Onsager's bound for 180 ions in an anisotropic harmonic trap

180 classical point ions move in three dimensions, each of charge q = 1. A pair at distance r has the energy qq′/r, and the trap gives each particle (2x² + 3y² + 4z²)/2. Enclose the lowest energy E₀.

Bounds are rounded outwards (lower ones down, upper ones up), and the balanced spring constants down. Gaps come from the printed bounds.

Onsager's idea is to smear each charge over a ball of radius a. By Newton's theorem that can only lower the repulsions, and it adds the self-energy 3q²/(5a). The result is a charged fluid, whose energy is convex in its density, so it can't lie below the fluid's equilibrium.

The fluid. A uniform ellipsoid with charge Q = 180 cancels the trap if its semi-axes have the product 3Q/9 = 60 and its depolarizing factors are 2/9, 1/3 and 4/9. The semi-axes X, Y, Z = 5.27844, 3.82411, 2.97246 balance spring constants of 1.99999, 2.99998, 3.99999, just below the true ones, which keeps the bound valid. Its energy is 0.9Q² R_F(X², Y², Z²) = 29160 × 0.2498836 ≈ 7286.606, with Carlson's elliptic integral.

Smearing also raises a particle's trap energy by (9/10)qa². The two costs are least at a³ = (1/3)q, when the ball has the fluid's density, and then total 0.9q²/a. So a = 0.6934, and with the unrounded a each particle costs 1.29802. Subtracting 233.644 gives E₀ ≥ 7052.96.

The best of 117 numerical descents gives 7052.96 ≤ E₀ ≤ 7055.96. Smearing adds 17.31 to each of its second moments Σqx², which the table compares with the fluid's.
axis | fluid's edge | farthest particle | fluid's moment | crystal's | smeared crystal's
x | 5.28 | 4.77 | 1003 | 985.8 | 1003
y | 3.82 | 3.31 | 526.5 | 509.1 | 526.4
z | 2.97 | 2.48 | 318.1 | 301.2 | 318.5

Overlapping balls account for 18.3% of the gap (uncertified, from unrounded values): 726 pairs within 1.39, the closest at 1.09. The rest is the smeared crystal's energy above the fluid's. Relative to the correlation energy, 230.6, by which the crystal undercuts the 7286.606 of the fluid, the gap is 1.3%. Other shapes, each at its best size, do no better:
smearing | lower bound | gap
hollow spheres | 7041.2 | 6.4%
Gaussian clouds | 7045.0 | 4.8%

By the virial theorem the trap holds a third of E₀, so in any ground state its energy is between 2350.98 and 2351.99.